Blume–Capel model on the compressed body-centred tetragonal lattice, with J₁, J₂, J₃, J₄, h and D

The infinite compressed body-centred tetragonal lattice consists of the integer points (x, y, z) with all three coordinates even or all odd, with metric R² = 2x² + 2y² + z². Each site has a spin S = 0 or ±1, and H = Σ J SᵢSⱼ + Σ D Sᵢ² − Σ h Sᵢ, counting each pair once, with couplings labelled by symmetry class.

class | R² | example | pairs per site
1 | 4 | (0,0,0) to (0,0,2) | 1
2 | 5 | (0,0,0) to (1,1,1) | 4
3 | 8 | (0,0,0) to (2,0,0) | 2
4 | 12 | (0,0,0) to (2,0,2) | 4

Bound the ground-state energy per site, E₀, for (J₁, J₂, J₃, J₄, h, D) = (12, 6, 7, 9, 160, 22), (5, 4, 3, 3, 37, 18), (5, 4, 2, 1, 1, 1) and (3, 1, 1, 1, 22, 1).

With spatial averages M = ⟨S⟩, Q = ⟨S²⟩ and C = ⟨SᵢSⱼ⟩, the energy per site is E = J₁C₁ + 4J₂C₂ + 2J₃C₃ + 4J₄C₄ − hM + DQ. An inequality that holds in every state of a small cluster can be averaged over all the cluster's symmetry images. That makes it a linear constraint on these moments in any configuration, periodic or not. Below, a, b, c, … are the values on a cluster's sites, in order, and brackets give the classes of their pairs. Each step adds a constraint that the last optimum violates, and minimizes E again. The steps were picked from a wider search, with the final certificate known.

For (12, 6, 7, 9, 160, 22), E = −160M + 22Q + 12C₁ + 24C₂ + 14C₃ + 36C₄. Term by term, E ≥ −246 at the moments (M, Q, C₁, C₂, C₃, C₄) = (1, 0, −1, −1, −1, −1).
On the site a (0,0,0), the integer N = a has ⟨N⟩ = M and ⟨N²⟩ = Q, so N(N−1) ≥ 0 gives L₁ = −M + Q ≥ 0. It was −1 at the last optimum; now linear programming gives E ≥ −224 at (1, 1, −1, −1, −1, −1).
On (0,0,0), (2,0,0) [in class 3], (a+b−1)(a+b−2) ≥ 0 gives L₂ = 1 − 3M + Q + C₃ ≥ 0. It was −2; now E ≥ −196 at (1, 1, −1, −1, 1, −1).
On (0,0,0), (2,0,2) [in class 4], −a − b + ab ≥ −1 in all 3² states, so L₃ = 1 − 2M + C₄ ≥ 0. It was −2; now E ≥ −124 at (1, 1, −1, −1, 1, 1).
On the rhombus a (1,−1,−1), b (0,0,0), c (2,0,0), d (1,1,1) [ab, ac, bd, cd in class 2; bc in 3; ad in 4], N = a+b+c+d has ⟨N⟩ = 4M and ⟨N²⟩ = 4Q + 8C₂ + 2C₃ + 2C₄, so (N−2)(N−3) ≥ 0 gives L₄ = 3 − 10M + 2Q + 4C₂ + C₃ + C₄ ≥ 0. It was −7; now E ≥ −82 at (1, 1, −1, 3/4, 1, 1).
On the rectangle a (0,0,0), b (2,0,0), c (0,0,2), d (2,0,2) [ac, bd in 1; ab, cd in 3; ad, bc in 4], N = a+b+c+d has ⟨N⟩ = 4M and ⟨N²⟩ = 4Q + 4C₁ + 4C₃ + 4C₄, so (N−2)(N−3) ≥ 0 gives L₅ = 3 − 10M + 2Q + 2C₁ + 2C₃ + 2C₄ ≥ 0. It was −3; now E ≥ −64 at (1, 1, 1/2, 3/4, 1, 1).
On a (0,0,0), b (2,0,0), c (1,1,1), d (0,0,2), e (2,0,2) [ad, be in 1; ac, bc, cd, ce in 2; ab, de in 3; ae, bd in 4], N = a+b+c+d+e has ⟨N⟩ = 5M and ⟨N²⟩ = 5Q + 4C₁ + 8C₂ + 4C₃ + 4C₄, so (N−3)(N−4) ≥ 0 gives L₆ = 12 − 35M + 5Q + 4C₁ + 8C₂ + 4C₃ + 4C₄ ≥ 0. It was −2; now E ≥ −178/3 at (2/3, 2/3, 1/2, 5/12, 1/3, 1/3).
The certificate is E + 178/3 = (13/3)L₁ + (2/3)L₂ + (68/3)L₃ + (4/3)L₄ + (4/3)L₅ + (7/3)L₆, in which no term is negative. From above, a search of periodic cells suggests S = 0 where 3x + 3y + 2z ≡ 0, 4 mod 12; otherwise S = +1 (6-site cell). Per cell SᵢSⱼ sums to 3 over 6, 10 over 24, 4 over 12 and 8 over 24 pairs, which matches the optimum, so E₀ = −178/3.
Relative to the ordering energy (a uniformly random configuration’s energy minus this one’s), 44/3 + 178/3 = 74, the gap went 252%, 223%, 185%, 87%, 31%, 6.3%, 0, and dropping one constraint reopens it to 2.9% (L₁), 0.45% (L₂), 39% (L₃), 3.6% (L₄), 3.6% (L₅) or 6.3% (L₆). For general couplings the multipliers are (h + 5D − 10J₂ − 16J₃ − 8J₄)/6 on L₁, (2J₃ + h − 3J₁ − 7J₂ − 8J₄ − D)/3 on L₂, (4J₄ + h − 3J₁ − 7J₂ − 4J₃ − D)/3 on L₃, (7J₂ + 4J₃ + 8J₄ − h + D)/3 on L₄, (3J₁ + 8J₂ + 8J₃ + 16J₄ − 2h + 2D)/6 on L₅ and (h − 4J₂ − 4J₃ − 8J₄ − D)/6 on L₆. Varying J₂ alone, the proof holds for 38/7 ≤ J₂ ≤ 44/7. Below 38/7 the structure is beaten by S = 0 at (0,0,0); otherwise S = +1, with periods (1,1,1), (−1,−1,3), (−2,2,2) (4-site cell), with moments (3/4, 3/4, 1/2, 9/16, 1/2, 1/2).

For (5, 4, 3, 3, 37, 18), E = −37M + 18Q + 5C₁ + 16C₂ + 6C₃ + 12C₄. With L₁ to L₆, E ≥ −279/10 at (−3/10, 0, −1, −1, −1, −1).
On (0,0,0), (1,1,1) [in class 2], (a+b)(a+b−1) ≥ 0 gives L₇ = −M + Q + C₂ ≥ 0. It was −7/10; now E ≥ −149/8 at (−1/8, 7/8, −1, −1, −1, −1).
On (0,0,0), (1,1,1), (2,0,2) [ab, bc in 2; ac in 4], (a+b+c−1)(a+b+c−2) ≥ 0 gives L₈ = 2 − 9M + 3Q + 4C₂ + 2C₄ ≥ 0. It was −1/4; now E ≥ −367/20 at (−3/20, 3/4, −1, −9/10, −1, −1).
On the sites of L₃, (a+b)(a+b−1) ≥ 0 gives L₉ = −M + Q + C₄ ≥ 0. It was −1/10; now E ≥ −107/6 at (−1/6, 5/6, −1, −1, −1, −1).
On the sites of L₄, N = a+b+c+d has ⟨N⟩ = 4M and ⟨N²⟩ = 4Q + 8C₂ + 2C₃ + 2C₄, so (N−1)(N−2) ≥ 0 gives L₁₀ = 1 − 6M + 2Q + 4C₂ + C₃ + C₄ ≥ 0. It was −7/3; now E ≥ −247/24 at (−1/8, 1/24, −1, −1/6, −1, −1/6).
On the sites of L₂, (a+b)(a+b−1) ≥ 0 gives L₁₁ = −M + Q + C₃ ≥ 0. It was −5/6; now E ≥ −37/4 at (1/12, 1/4, −1, −1/6, −1/6, −1/6).
On (0,0,0), (0,0,2) [in class 1], (a+b)(a+b−1) ≥ 0 gives L₁₂ = −M + Q + C₁ ≥ 0. It was −5/6; now E ≥ −69/8 at (−1/8, 7/8, −1, −3/8, −1, −1).
On the sites of L₆, N = a+b+c+d+e has ⟨N⟩ = 5M and ⟨N²⟩ = 5Q + 4C₁ + 8C₂ + 4C₃ + 4C₄, so (N−1)(N−2) ≥ 0 gives L₁₃ = 2 − 15M + 5Q + 4C₁ + 8C₂ + 4C₃ + 4C₄ ≥ 0. It was −27/4; now E ≥ −13/3 at (1/3, 1/3, 0, 0, 1/3, 0).
The certificate is E + 13/3 = (17/6)L₁ + (1/3)L₈ + (16/3)L₉ + (4/3)L₁₀ + (1/3)L₁₂ + (7/6)L₁₃. Take S = +1 where z ≡ 0 mod 3; otherwise S = 0 (3-site cell). Per cell SᵢSⱼ sums to 0 over 3, 0 over 12, 2 over 6 and 0 over 12 pairs, which matches the optimum, so E₀ = −13/3.
Relative to the ordering energy, 12 + 13/3 = 49/3, the gap went 144%, 88%, 86%, 83%, 36%, 30%, 26%, 0, and dropping one constraint reopens it to 2.2% (L₁), 1.0% (L₈), 32% (L₉), 2.0% (L₁₀) or 26% (L₁₃). Dropping just L₁₂ costs nothing. The simpler choice of S = +1 where x − y ≡ 0 mod 4; otherwise S = 0 (2-site cell) has moments (1/2, 1/2, 1/2, 1/4, 0, 0), so the certificate's nonzero terms are L₁₂ = 1/2 and L₁₃ = 1, and it lies (1/3)·(1/2) + (7/6)·1 = 4/3 above the lower bound.

For (5, 4, 2, 1, 1, 1), E = −M + Q + 5C₁ + 16C₂ + 4C₃ + 4C₄. With L₁ to L₁₃, E ≥ −137/5 at (−1, 3/5, −1, −1, −1, −1).
On (0,0,0), (1,1,1), (0,0,2) [ac in 1; ab, bc in 2], ab + ac + bc ≥ −1 in all 3³ states, so L₁₄ = 1 + C₁ + 2C₂ ≥ 0. It was −2; now E ≥ −18 at (−3/4, 1/4, 1, −1, −1, −1).
On the sites of L₈, ab + ac + bc ≥ −1 in all 3³ states, so L₁₅ = 1 + 2C₂ + C₄ ≥ 0. It was −2; now E ≥ −12 at (−1/2, 1/2, −1, 0, −1, −1).
On a (0,0,0), b (2,0,0), c (1,1,1), d (0,0,2), e (2,0,2), add these lines, whose means follow the arrows:
  ad + be → 2C₁
  ac + bc + cd + ce → 4C₂
  ab + de → 2C₃
  ae + bd → 2C₄
Over 3⁵ states the least sum is −2, so L₁₆ = 1 + C₁ + 2C₂ + C₃ + C₄ ≥ 0. It was −2; now E ≥ −10 at (−1/4, 3/4, 1, −1, −1, 1).
On the octahedron a (0,0,0), b (2,0,0), c (1,−1,1), d (1,1,1), e (0,0,2), f (2,0,2) [ae, bf in 1; ac, ad, bc, bd, ce, cf, de, df in 2; ab, cd, ef in 3; af, be in 4], N = a+b+c+d+e+f has ⟨N⟩ = 6M and ⟨N²⟩ = 6Q + 4C₁ + 16C₂ + 6C₃ + 4C₄, so N(N−1) ≥ 0 gives L₁₇ = −3M + 3Q + 2C₁ + 8C₂ + 3C₃ + 2C₄ ≥ 0. It was −4; now E ≥ −8 at (−1, 1, 2/3, −5/6, −2/3, 2/3).
On the sites of L₁₇, N = a+b+c+d+e+f has ⟨N⟩ = 6M and ⟨N²⟩ = 6Q + 4C₁ + 16C₂ + 6C₃ + 4C₄, so N(N+1) ≥ 0 gives L₁₈ = 3M + 3Q + 2C₁ + 8C₂ + 3C₃ + 2C₄ ≥ 0. It was −6; now E ≥ −6 at (0, 1, −1/3, −1/3, 1/3, −1/3).
The certificate is E + 6 = 2L₁₄ + L₁₅ + L₁₆ + (2/3)L₁₇ + (1/3)L₁₈ + 2(1 − Q). Take S = −1 where 3x + 3y + 2z ≡ 0, 2, 8 mod 12; otherwise S = +1 (6-site cell). Per cell SᵢSⱼ sums to −2 over 6, −8 over 24, 4 over 12 and −8 over 24 pairs, which matches the optimum, so E₀ = −6.
Relative to the ordering energy, 2/3 + 6 = 20/3, the gap went 321%, 180%, 90%, 60%, 30%, 0, and dropping one constraint reopens it to 30% (L₁₄), 15% (L₁₅), 10% (L₁₆), 12% (L₁₇) or 30% (L₁₈). As C₄ = −1/3 − (1/3)L₁₄ + (2/3)L₁₅ + L₁₆ − (1/6)L₁₇ − (1/6)L₁₈ − (1 − Q), any configuration within ε of E₀ has −1/3 − (1/2)ε ≤ C₄ ≤ −1/3 + ε.

For (3, 1, 1, 1, 22, 1), E = −22M + Q + 3C₁ + 4C₂ + 2C₃ + 4C₄. With L₁ to L₁₈, E ≥ −41/4 at (1/2, 1, −1/2, −1/8, 7/8, 0).
On the sites of L₇, −a − b + ab ≥ −1 in all 3² states, so L₁₉ = 1 − 2M + C₂ ≥ 0. It was −1/8, but (1/2, 1, −1/2, 0, 5/8, 0) still reaches −41/4.
On the sites of L₁₂, −a − b + ab ≥ −1 in all 3² states, so L₂₀ = 1 − 2M + C₁ ≥ 0. It was −1/2; now E ≥ −39/4 at (1/2, 1, 0, 0, 1/8, 0).
On the sites of L₁₇, N = a+b+c+d+e+f has ⟨N⟩ = 6M and ⟨N²⟩ = 6Q + 4C₁ + 16C₂ + 6C₃ + 4C₄, so (N−3)(N−4) ≥ 0 gives L₂₁ = 6 − 21M + 3Q + 2C₁ + 8C₂ + 3C₃ + 2C₄ ≥ 0. It was −9/8; now E ≥ −189/20 at (7/10, 1, 2/5, 7/16, 1/5, 2/5).
On the sites of L₂, −a − b + ab ≥ −1 in all 3² states, so L₂₂ = 1 − 2M + C₃ ≥ 0. It was −1/5; now E ≥ −28/3 at (2/3, 1, 1/3, 1/3, 1/3, 1/3).
The certificate is E + 28/3 = (28/9)L₃ + (4/9)L₁₉ + (19/9)L₂₀ + (4/9)L₂₁ + (2/3)L₂₂ + (1/3)(1 − Q). Take S = −1 where 3x + 3y + 2z ≡ 0 mod 12; otherwise S = +1 (6-site cell). Per cell SᵢSⱼ sums to 2 over 6, 8 over 24, 4 over 12 and 8 over 24 pairs, which matches the optimum, so E₀ = −28/3.
Relative to the ordering energy, 2/3 + 28/3 = 10, the gap went 9.2%, 9.2%, 4.2%, 1.2%, 0, and dropping one constraint reopens it to 14% (L₃), 0.42% (L₁₉), 8.8% (L₂₀), 4.2% (L₂₁) or 1.2% (L₂₂). As C₃ = 1/3 − (4/9)L₃ − (16/9)L₁₉ − (4/9)L₂₀ + (2/9)L₂₁ + (1/3)L₂₂ + (2/3)(1 − Q), any configuration within ε of E₀ has 1/3 − 4ε ≤ C₃ ≤ 1/3 + 2ε.

The searches whose results were kept took 0.9 s.